When do the charges 9 and −10 bind the state (1,0,2)?

An electron in ℝ³ has H = −½Δ − 9/r_A + 10/r_B in atomic units, with A and B fixed R apart. In ξ = (r_A+r_B)/R and η = (r_B−r_A)/R, that state has axial angular momentum m = 2, one node in ξ and no node in η. We enclose the critical distance R* beyond which its energy E is negative.

Bounds are rounded outwards (lower ones down, upper ones up). Gaps and percentages come from the printed bounds, and the last table's shares are rounded down.

Far apart it is A's n = 4 parabolic state with n₁ = 1 and n₂ = 0, and E ≈ −81/32 + 10/R − 20/(3R²), whose first two terms cancel at R = 320/81. By scaling, a level once bound stays so as R grows. At zero energy, 2r_Ar_B·H splits into X = −∂(ξ²−1)∂ + 4/(ξ²−1) + Rξ and Y = −∂(1−η²)∂ + 4/(1−η²) − 19Rη. The state is bound exactly when X's second eigenvalue α and Y's lowest β have α + β < 0.
Put κ² = 2R and x = κ(ξ−1). Expand in Laguerre functions, f = x e^(−x/2) Σ cₖLₖ⁽²⁾(x), whose squared norms go as the binomials C(k+2,2). X is the diagonal κ(2k+3) + κ²/2 + ¼, plus D†D with D = x d/dx + ½, minus 2κ/(x+2κ). D†D is a sum of squares, Σ ¼C(k+2,2)[k·cₖ₋₁ − (k+3)cₖ₊₁]². The last term is −1 plus more squares, since f²x/(x+2κ) is the minimum of (f−d)² + xd²/(2κ) over a second series d with coefficients dₖ. On series Σ (2l+1)uₗPₗ⁽²⁾(η) of associated Legendre functions, Y has the form Σ C(l+2,4)[(2l+1)(l²+l−19R)uₗ² + 19R(l+3)(uₗ−uₗ₊₁)²]. Dropping squares lowers every eigenvalue, setting coefficients to zero raises it, and the negative pivots of Gaussian elimination count a form's negative eigenvalues. Forms are shown rounded, but their pivots come from the exact ones.

Take κ = 2.05, so R = 2.10125, and drop the squares that reach k ≥ 4 or l ≥ 8. X − 13.5 leaves a tail ≥ 10.4 and
−5.999c₀² − 5.696c₁² + 13.21c₂² + 63.01c₃² + 0.25(3c₁)² + 0.75(c₀ − 4c₂)² + 1.5(2c₁ − 5c₃)² + (c₀ − d₀)² + 3(c₁ − d₁)² + 6(c₂ − d₂)² + 10(c₃ − d₃)² + 0.7317(d₀ − d₁)² + 2.927(d₁ − d₂)² + 7.317(d₂ − d₃)²,
with the pivots 1.73 (d₀), −4.83 (c₀), 6.39 (d₁), 4.14 (c₁), 14.4 (d₂), 30.7 (c₂), 13.3 (d₃), 42.4 (c₃), so α ≥ 13.5. Y + 13.5 leaves a tail ≥ 45.5 and this matrix:
l | diagonal | to l+1 | pivot
2 | 97.5 | −199.6 | 97.5
3 | 892.5 | −1198 | 484
4 | 4523 | −4192 | 1557
5 | 16748 | −11179 | 5464
6 | 50505 | −25152 | 27636
7 | 81051 | – | 58160
With no negative pivot, β ≥ −13.5, so R* ≥ 2.10125.

Take κ = 2.15, so R = 2.31125, and zero the coefficients with k ≥ 4 or l ≥ 8. X − 15.5 leaves the form
−7.489c₀² − 9.566c₁² + 6.668c₂² + 54.11c₃² + 0.25(3c₁)² + 0.75(c₀ − 4c₂)² + 1.5(2c₁ − 5c₃)² + 2.5(3c₂)² + 3.75(4c₃)² + (c₀ − d₀)² + 3(c₁ − d₁)² + 6(c₂ − d₂)² + 10(c₃ − d₃)² + 0.6977(d₀ − d₁)² + 2.791(d₁ − d₂)² + 6.977(d₂ − d₃)² + 13.95d₃²,
with the pivots 1.70 (d₀), −6.33 (c₀), 6.23 (d₁), 0.239 (c₁), 6.95 (d₂), 44.4 (c₂), 23.3 (d₃), −2335 (c₃), so α < 15.5. Y + 15.5 leaves this matrix:
l | diagonal | to l+1 | pivot
2 | 107.5 | −219.6 | 108
3 | 962.5 | −1317 | 514
4 | 4793 | −4611 | 1416
5 | 17518 | −12296 | 2504
6 | 52325 | −27666 | −8058
7 | 135135 | – | 230123
With one negative pivot, β < −15.5, so R* < 2.31125.

With R tuned, longer cuts close in on R*:
Laguerre terms | Legendre terms | R* ≥ | R* < | gap/R* | time
3 | 2 | 1.04 | 4.16 | 139% | 6 ms
3 | 4 | 1.83 | 2.36 | 24% | 7 ms
4 | 6 | 2.211 | 2.251 | 1.8% | 9 ms
6 | 6 | 2.2360 | 2.2448 | 0.39% | 10 ms
9 | 8 | 2.24316 | 2.24355 | 0.017% | 20 ms
13 | 8 | 2.243437 | 2.243456 | 0.00085% | 30 ms
19 | 10 | 2.24345264 | 2.24345270 | 2.7×10⁻⁶% | 70 ms
The estimate 320/81 was 76% too large.

Past 2.24, separation at E < 0 encloses the energy:
R | E | share of −81/32, at least | large-R series
2.5 | [−0.0765, −0.0764] | 3.0% | 0.402
2.9 | [−0.218, −0.217] | 8.5% | 0.124
3.6 | [−0.469, −0.468] | 18% | −0.268
4.5 | [−0.750, −0.749] | 29% | −0.638
6.7 | [−1.23, −1.22] | 48% | −1.19
11 | [−1.69, −1.68] | 66% | −1.68